Sums of squares for a spin-½ chain with XYY, YYX, XZ and ZX terms

Each site n ∈ ℤ has a spin ½, with Pauli matrices Xₙ, Yₙ, Zₙ, and

H = Σₙ [−XₙYₙ₊₁Yₙ₊₂ − YₙYₙ₊₁Xₙ₊₂ − 2 (XₙZₙ₊₁ + ZₙXₙ₊₁)].

Bound the ground-state energy per site, e, by writing H as a constant plus squares.

Bounds are rounded outwards (lower ones down, upper ones up), but values after ≈ are rounded to the nearest. Gaps come from the printed numbers, unless stated otherwise.

Term by term, e ≥ −6. Anticommuting terms do better, with a term shared among its translates where that helps: (−X₁Z₂ − X₂Y₃Y₄ − X₂Z₃)² = 3 and (−Y₁Y₂X₃ − Z₂X₃ − Z₃X₄)² = 3, so e ≥ −√3 − √3 ≥ −3.465.

A square A†A has a nonnegative mean, and a Pauli string's lies in [−1, 1]. Write ≃ for equality once summed over translates.
A = 5 − 3Z₂X₃ − 3Z₃X₄ − 3Y₁Y₂X₃ has A†A = 52 − 30Z₂X₃ − 30Z₃X₄ − 30Y₁Y₂X₃ ≃ 52 − 60Z₁X₂ − 30Y₁Y₂X₃.
B = 5 − 3X₁Z₂ − 3X₂Z₃ − 3X₂Y₃Y₄ has B†B = 52 − 30X₁Z₂ − 30X₂Z₃ − 30X₂Y₃Y₄ ≃ 52 − 60X₁Z₂ − 30X₁Y₂Y₃.
The summand of H is then ≃ (1/30) A†A + (1/30) B†B − 52/15, so e ≥ −52/15 ≈ −3.4667. That does no better than the anticommuting sets.

Matrix-product states of bond dimension χ give e ≤ −3.180 (χ = 2), −3.2054 (χ = 4) and −3.2062 (χ = 8 to 32). From its unrounded means, the best has ⟨A†A⟩ = 3.9 and ⟨B†B⟩ = 3.9. With their weights these contribute 0.130 + 0.130 = 0.260, which up to rounding is its excess over −52/15. The best product state found has −2.0000, which puts the correlation energy at about 1.2062. Gaps to −3.2062 below are fractions of that.

A semidefinite program finds the best squares built from all strings, of limited length, in a window of sites, with leftover terms of H bounded by their size:

most factors | most sites spanned | window | strings | e ≥ | gap | time
1 | 1 | 4 | 13 | −6 | 232% | 0.02 s
1 | 1 | 12 | 37 | −6 | 232% | 0.03 s
2 | 2 | 4 | 40 | −3.323 | 9.7% | 0.04 s
2 | 2 | 10 | 112 | −3.277 | 5.9% | 0.4 s
2 | 3 | 6 | 100 | −3.230 | 2.0% | 0.3 s
3 | 3 | 4 | 112 | −3.252 | 3.8% | 0.2 s
3 | 3 | 6 | 208 | −3.2133 | 0.59% | 3 s
2 | 3 | 10 | 184 | −3.222 | 1.3% | 3 s

So −3.2133 ≤ e ≤ −3.2062. The lower bound comes from the row (3, 3, 6), by a separate certificate that is not printed. The row (2, 3, 6) falls from −3.230 to −3.241 when the squares may not use Xₙ anywhere, −3.238 without Yₙ, −3.238 without XₙYₙ₊₁, −3.238 without YₙXₙ₊₁, −3.237 without XₙXₙ₊₁, −3.233 without ZₙXₙ₊₁ and −3.233 without XₙZₙ₊₁. Dropping the identity alone widens its unrounded gap by under 4%. Other strings, which it uses no more than these, were not tested.

uncertified mean | best row's optimum | trial state
XₙYₙ₊₁Yₙ₊₂ | 0.404 | 0.401
YₙYₙ₊₁Xₙ₊₂ | 0.404 | 0.401
XₙZₙ₊₁ | 0.601 | 0.601
ZₙXₙ₊₁ | 0.601 | 0.601